Smearing bounds for an electron gas

Point charges Z fill space on a rigid background of charge density −3/(4πr_s³), with Coulomb forces, in Hartree units. We bound the ground-state energy per particle, ε, at r_s = 0.5, 2, 15 and 200.

Species | Fixed share | Z | Principal masses | Statistics
A | 1 | 1 | 1, 1, 10 | Fermi, one flavour

Bounds are rounded outwards (lower ones down, upper ones up). Gaps come from the printed numbers.

Following Lieb and Narnhofer, smear each charge over a radius R, with a share Q(y) of it within yR. By Newton's theorem that lowers the repulsion, and with the self-energies Z²α/R added the electrostatic energy is positive. Here α = (1 + ∫₀¹Q²/y² dy)/2. The background costs ZβR²/(2r_s³) more, with β = ∫₀¹y² dQ. The best R = r_s∛(Zα/β) bounds the potential energy by −cZ^(5/3)/r_s, where c = (3/2)∛(α²β).

(a) The density ∝ (1 + y)(1 − y⁶) has Q = (60/67)y³ + (45/67)y⁴ − (20/67)y⁹ − (18/67)y¹⁰, so Q²/y² = (3600/4489)y⁴ + (5400/4489)y⁵ + (2025/4489)y⁶ − (2400/4489)y¹⁰ − (3960/4489)y¹¹ − (1620/4489)y¹² + (400/4489)y¹⁶ + (720/4489)y¹⁷ + (324/4489)y¹⁸. Then 2α = 1 + 720/4489 + 900/4489 + 2025/31423 − 2400/49379 − 330/4489 − 1620/58357 + 400/76313 + 40/4489 + 324/85291 = 28018450/21662641, and β = 36/67 + 30/67 − 180/737 − 15/67 = 381/737. So ∛(α/β) = 1.077 and c ≤ 0.9003.

(b) The density ∝ (1 + 2y)(1 − y⁶) has Q = (30/47)y³ + (45/47)y⁴ − (10/47)y⁹ − (18/47)y¹⁰, so Q²/y² = (900/2209)y⁴ + (2700/2209)y⁵ + (2025/2209)y⁶ − (600/2209)y¹⁰ − (1980/2209)y¹¹ − (1620/2209)y¹² + (100/2209)y¹⁶ + (360/2209)y¹⁷ + (324/2209)y¹⁸. Then 2α = 1 + 180/2209 + 450/2209 + 2025/15463 − 600/24299 − 165/2209 − 1620/28717 + 100/37553 + 20/2209 + 324/41971 = 914053475/714220507, and β = 18/47 + 30/47 − 90/517 − 15/47 = 273/517. So ∛(α/β) = 1.066 and c ≤ 0.9004.

(c) The density ∝ (1 + 4y)(1 − y) has Q = (20/17)y³ + (45/17)y⁴ − (48/17)y⁵, so Q²/y² = (400/289)y⁴ + (1800/289)y⁵ + (105/289)y⁶ − (4320/289)y⁷ + (2304/289)y⁸. Then 2α = 1 + 80/289 + 300/289 + 15/289 − 540/289 + 256/289 = 400/289, and β = 12/17 + 30/17 − 240/119 = 54/119. So ∛(α/β) = 1.151 and c ≤ 0.9019.

The uniform ball has α = β = 3/5 and c = 9/10, the best of these. Ideal Fermi seas, with the masses' geometric mean, bound the kinetic energy by 0.81413/r_s². From above, fermions take the best of a Fermi sea and a polarized determinant of Gaussians on a bcc lattice.

r_s | 0.5 | 2 | 15 | 200
ε ≥, (a) | 1.455 | −0.2467 | −0.05641 | −0.004482
ε ≥, (b) | 1.455 | −0.2467 | −0.05641 | −0.004482
ε ≥, (c) | 1.452 | −0.2475 | −0.05651 | −0.004490
ε ≥, uniform balls | 1.456 | −0.2465 | −0.05639 | −0.004480
ε ≤ | 2.221 (sea) | −0.0553 (sea) | −0.03818 (crystal) | −0.004034 (crystal)
best gap/(0.9/r_s) | 43% | 42% | 30% | 9.9%